Temple and Schur bounds for Cu₄Ni₂ as a face-sharing double cubane

Sites 1, 2 are Ni²⁺ (s = 1); sites 3, 4, 5, 6 are Cu²⁺ (s = 1/2). H = Σ J Sᵢ·Sⱼ over 11 bonds (model values, cm⁻¹):
J = 110 on 3–4
J = 100 on 5–6
J = 24 on 1–3
J = 20 on 1–4, 1–5, 1–6, 2–3, 2–4, 2–5, 2–6
J = −8 on 1–2
Bound E(S), the lowest energy of total spin S, and find the ground state's spin.

Bounds are rounded outwards (lower ones down, upper ones up), and the squared elements w and the terms of Schur's sum are rounded up. Errors and differences come from the printed numbers.

With S(…) summing spins, H is H₀ = −8 S₁·S₂ + 110 S₃·S₄ + 100 S₅·S₆ + 20 S(1,2)·S(3,4,5,6) plus V = 4 S₁·S₃. If S(1,2), S(3,4), S(5,6) and S(3,4,5,6) have spins a, b, c and d, H₀ has Kambe's levels ε = −14 a(a+1) + 55 b(b+1) + 50 c(c+1) − 10 d(d+1) + 10 S(S+1) − 141.5. Also 4 S₁·S₃ ≥ −4×(1/2)×(1 + 1) = −4.

By Weyl, a sector's nth level is at least its nth ε − 4; ρ is this bound for n = 2. Its first Kambe state has ⟨H⟩ = η ≥ E, where each bond of V adds J × projection factors × the dot product of the groups it joins. V's squared elements w to other states follow from 6j symbols, and only nonzero ones are listed. Temple gives E ≥ η − Σw/(ρ − η) if η < ρ. The Schur complement gives E ≥ L if L < ρ and Σ w/(ε − 4 − L) ≤ η − L.

S = 2, 11 multiplets: (a, b, c, d) = (2, 0, 0, 0) at ε = −165.5, (2, 0, 1, 1) at −85.5, (2, 1, 0, 1) at −75.5, (1, 0, 1, 1) at −29.5, …
  η = −165.5 + 0 = −165.5, and ρ = −89.5.
  To (2, 1, 0, 1) at −75.5: w = 4²×3/8 = 6
  To (1, 1, 0, 1) at −19.5: w = 4²×1/8 = 2
  Temple: E ≥ −165.5 − 8/76 ≥ −165.6053.
  Schur: L = −165.5838 works, as 6/86.0838 + 2/142.0838 ≤ 0.0697 + 0.01408 = 0.08378 ≤ 0.0838.

S = 1, 13 multiplets: (a, b, c, d) = (1, 0, 0, 0) at ε = −149.5, (2, 0, 1, 1) at −125.5, (2, 1, 0, 1) at −115.5, (1, 0, 1, 1) at −69.5, …
  η = −149.5 + 0 = −149.5, and ρ = −129.5.
  To (2, 1, 0, 1) at −115.5: w = 4²×5/24 < 3.334
  To (1, 1, 0, 1) at −59.5: w = 4²×1/8 = 2
  To (0, 1, 0, 1) at −31.5: w = 4²×1/6 < 2.667
  Temple: E ≥ −149.5 − 8.001/20 ≥ −149.9001.
  Schur: L = −149.6572 works, as 3.334/30.1572 + 2/86.1572 + 2.667/114.1572 ≤ 0.11056 + 0.02322 + 0.02337 = 0.15715 ≤ 0.1572.

Diagonalization certifies −165.581887 ≤ E(2) ≤ −165.581886. Errors from that upper end, relative to η − E ≈ −165.5 + 165.581886 = 0.081886, with Schur and Ritz keeping the lowest Kambe states exactly:
  Weyl: ≥ −169.5 (4785%)
  Temple: ≥ −165.6053 (29%)
  1 to 2 states: ≥ −165.5838 (2.3%), ≤ −165.5 (100%)
  3 states: ≥ −165.58240 (0.63%), ≤ −165.5673 (18%)
  5 states: ≥ −165.581887 (<0.01%), ≤ −165.581886 (<0.01%)
With the true second level, about −85.58, in place of ρ, Temple's formula would give −165.5 − 8/79.92 ≈ −165.6001, an error of 22%.

For other spins Weyl gives E(0) ≥ −145.5 from (0, 0, 0, 0), E(3) ≥ −29.5 from (2, 0, 1, 1), E(4) ≥ 120.5 from (2, 1, 1, 2). So S = 2 is lowest, by between −149.6572 + 165.581886 = 15.924686 and −149.5 + 165.581887 = 16.081887 cm⁻¹.